28 spin-polarized electrons in a two-dimensional parabolic dot

N = 28 spin-polarized electrons have H = Σ½(pᵢ² + rᵢ²) + ΣV(rᵢⱼ) on ℝ², in oscillator units, with V = 10/r for each of 378 pair distances r. The ratio of the oscillator length to the effective Bohr radius is thus 10. E is the ground-state energy.

Bounds are rounded outwards (lower ones down, upper ones up), and the constants in the tangent and Onsager bounds in the safe direction. Gaps come from the printed numbers.

Filling shells gives 1 × 1 + 2 × 2 + 3 × 3 + 4 × 4 + 5 × 5 + 6 × 6 + 7 × 7 = 140 for V = 0, of which 139 is internal. Keeping fractions x of the internal kinetic energy and y of the trap leaves 139√(xy).

Tangent: convexity in r² gives 1/r ≥ 3/(2 × 6.65) − r²/(2 × 6.65³). Over 378 pairs that uses 28 × 10/6.65³ ≤ 0.95213 of the trap, so E ≥ 1 + 139√0.04787 + 5670/6.65, at least 884.04.

Pairs: give them 0.5 of the kinetic energy and 0.97 of the trap, as 1p²/28 + 0.97r²/56 + 10/r each. Its levels are certified to be at least 2.3135 in odd states. So E ≥ 1 + 139√(0.5 × 0.03) + 378 × 2.3135 ≥ 892.52. Giving them everything, as Hall and Post do, yields 891.64.

Onsager: centre a countercharge 28 on the centre of mass, ρ = 0, with surface density ∝ √(8.85² − ρ²). In the plane its potential is at least 21π(1 − ρ²/156.645)/8.85, and its self-energy is 235.2π/8.85. Spreading each electron on a sphere of radius 8.85/√84 costs at most √84/8.85. As field energy is positive, ΣV + 0.951787 × ½Σρᵢ² ≥ 10 × (125.2377 − 28.9971) up to rounding, so E ≥ 1 + 139√0.048213 + 962.4060, at least 993.92.

From above, take the closed-shell determinant at internal frequency Ω. By relative quanta q, with 1/r in units of √(πΩ/2):
q | pairs | ⟨1/r⟩ | product
1 | 24311/256 | 1/2 | 47.482
3 | 27139/256 | 3/8 | 39.754
5 | 10983/128 | 5/16 | 26.814
7 | 7119/128 | 35/128 | 15.208
9 | 7035/256 | 63/256 | 6.763
11 | 2079/256 | 231/1024 | 1.832
The sum is 137.853, so the energy is 1 + 69.5(Ω + 1/Ω) + 1727.731√Ω, and Ω = 0.18 gives E ≤ 1132.64.

Relative to the shift 1132.64 − 140, the gaps are 25% for the tangent, 24% for pairs and 14% for Onsager, so 993.92 ≤ E ≤ 1132.64.

For other N:
N | free | tangent point | tangent bound | radius | Onsager | Ω | upper
14 | 50 | 5.3 | 270.51 | 7.05 | 277.19 | 0.22 | 336.55
27 | 133 | 6.6 | 831.29 | 8.75 | 930.74 | 0.18 | 1063.97
29 | 148 | 6.75 | 938.33 | 8.95 | 1059.02 | 0.18 | 1204.23
56 | 396 | 8.35 | 2844.57 | 11.1 | 3415.28 | 0.16 | 3736.89